Ising square pyramid of five spins with a mode that reaches three spins

With Pauli matrices X, Y, Z, and no cut-off on the quanta, whose energy is the unit,
H = h + a†a + gV(a + a†), g = 0.4,
h = Z₁ + Z₂ + Z₃ + Z₄ + Z₅ − 0.25(Z₁Z₂ + Z₁Z₃ + Z₁Z₄ + Z₁Z₅ + Z₂Z₃ + Z₂Z₅ + Z₃Z₄ + Z₄Z₅),
V = X₂ + X₃ + X₄.
Enclose the lowest energy E.

Bounds, which may include a small safety margin, are rounded outwards (lower ones down, upper ones up). Gaps come from the printed numbers.

h has the lowest level −7.000. With |A|² = A†A, dropping |a + gV|² leaves h − 0.16V² ≥ −7.534, where
V² = 3 + 2(X₂X₃ + X₂X₄ + X₃X₄).
The bound ignores the commutators
C = [h, V] = 2i(Y₂ + Y₃ + Y₄) − 0.5i(Z₁Y₂ + Z₁Y₃ + Z₁Y₄ + Y₂Z₃ + Z₂Y₃ + Y₂Z₅ + Y₃Z₄ + Z₃Y₄ + Y₄Z₅),
D = [V, C] = −4(Z₂ + Z₃ + Z₄) + Z₁Z₂ + Z₁Z₃ + Z₁Z₄ + Z₂Z₅ + Z₄Z₅ − 2(Y₂Y₃ − Z₂Z₃ + Y₃Y₄ − Z₃Z₄),
C†C = 14.25 − 6Z₁ − 2(Z₂ + Z₄) − 4(Z₃ + Z₅) + 0.5(Z₁Z₂ + Z₁Z₄ + X₂X₃ + Z₂Z₄ + X₃X₄) + Z₁Z₃ + Z₁Z₅ + Z₃Z₅ + 8.5(Y₂Y₃ + Y₃Y₄) + 9.5Y₂Y₄ − 4(Z₁Y₂Y₃ + Z₁Y₂Y₄ + Z₁Y₃Y₄ + Y₂Z₃Y₄ + Y₂Y₄Z₅) − 2(Y₂Y₃Z₄ + Z₂Y₃Y₄ + Y₂Y₃Z₅ + Y₃Y₄Z₅) + 0.5(Z₁Y₂Y₃Z₄ + Z₁Z₂Y₃Y₄ + Z₁Y₂Y₃Z₅ + Z₁Y₃Y₄Z₅ + Y₂Y₃Z₄Z₅ + Z₂Y₃Y₄Z₅) + Z₁Y₂Z₃Y₄ + Z₁Y₂Y₄Z₅ + Y₂Z₃Y₄Z₅.

Eigenstates have ⟨[H, Va]⟩ = ⟨(C − V)a − gV²⟩ = 0. Adding cg times this and its adjoint turns the square into |a + g(1 − c)V − gcC|², and leaves h − g²[(1 + c²)V² − c(1 − c)D + c²C†C]. Its lowest level, a lower bound on E for any c, is at least −7.284 at c = 0.1, −7.226 at 0.15, −7.216 at 0.2, −7.255 at 0.25 and −7.348 at 0.3 (near the best of eleven values tried, 10 ms in all). For c = 0.2 the operator is
h − 0.1664V² + 0.0256D − 0.0064C†C = −0.5904 + 1.0384Z₁ + 0.9104(Z₂ + Z₄) + 0.9232Z₃ + 1.0256Z₅ − 0.2276(Z₁Z₂ + Z₁Z₄) − 0.2308Z₁Z₃ − 0.2564Z₁Z₅ − 0.336(X₂X₃ + X₃X₄) − 0.1056(Y₂Y₃ + Y₃Y₄) − 0.1988(Z₂Z₃ + Z₃Z₄) − 0.3328X₂X₄ − 0.0608Y₂Y₄ − 0.0032Z₂Z₄ − 0.2244(Z₂Z₅ + Z₄Z₅) − 0.0064Z₃Z₅ + 0.0256(Z₁Y₂Y₃ + Z₁Y₂Y₄ + Z₁Y₃Y₄ + Y₂Z₃Y₄ + Y₂Y₄Z₅) + 0.0128(Y₂Y₃Z₄ + Z₂Y₃Y₄ + Y₂Y₃Z₅ + Y₃Y₄Z₅) − 0.0032(Z₁Y₂Y₃Z₄ + Z₁Z₂Y₃Y₄ + Z₁Y₂Y₃Z₅ + Z₁Y₃Y₄Z₅ + Y₂Y₃Z₄Z₅ + Z₂Y₃Y₄Z₅) − 0.0064(Z₁Y₂Z₃Y₄ + Z₁Y₂Y₄Z₅ + Y₂Z₃Y₄Z₅).

The adiabatic bound works with the coordinate q = (a + a†)/2 instead. The zero-point energy of an oscillator of frequency κ gives a†a ≥ (1 − κ²)q² − (1 − κ)/2, and what is left can be minimized at each q. The lowest level of h + 0.8qV is concave in q, so it lies above its chords, and its slope is at most 2.4 in size. At q = 0, ±0.2, …, ±1.4 it is at least −7.001, −7.022, −7.088, −7.195, −7.343, −7.528, −7.748, −7.998. With κ = 0.6 the worst piece is −7.001 − 0.105q + 0.64q² − 0.2, at q ≈ 0.082, so E ≥ −7.206. A finer and wider grid gives −7.168 at κ = 0.7, and a coherent state at q = 0 gives E ≤ −6.999.

Ritz gives −7.106 with 1 quantum, −7.1226 with 2 and −7.126193 with 4. From below, E ≥ x if every 32×32 pivot Fₙ = h + n − x − (n + 1)g²VFₙ₊₁⁻¹V is positive, where a completed square shows Fₙ ≥ n/2 for large n. With that and Ritz at 18 quanta, E is in [−7.1262725, −7.1262724] (50 ms). Relative to the shift from h's level (≈ 0.126) the gaps are 324% (square), 71% (commutator) and 33% (adiabatic).

uncertified means | h | V² | D | C†C
lowest level at c = 0 | −6.94 | 3.70 | 21.18 | 30.31
at c = 0.2 | −6.98 | 3.44 | 21.18 | 32.59
Ritz state, with ⟨a†a⟩ ≈ 0.055 | −6.88 | 3.32 | 20.45 | 36.09

As g varies, with the lower bounds on the left:
g | square | commutator (c) | adiabatic (κ) | E | coherent state
0.1 | −7.031 | −7.013 (0.15) | −7.011 (0.98) | [−7.007, −7.006] | −6.999
0.2 | −7.124 | −7.051 (0.2) | −7.037 (0.93) | [−7.028, −7.027] | −6.999
0.3 | −7.287 | −7.116 (0.2) | −7.091 (0.82) | [−7.066, −7.065] | −6.999
0.4 | −7.534 | −7.216 (0.2) | −7.168 (0.7) | [−7.127, −7.126] | −6.999
0.6 | −8.382 | −7.589 (0.2) | −7.598 (0.15) | [−7.420, −7.419] | −7.140
0.8 | −9.949 | −9.123 (0.1) | −9.364 (0.05) | [−8.924, −8.923] | −8.875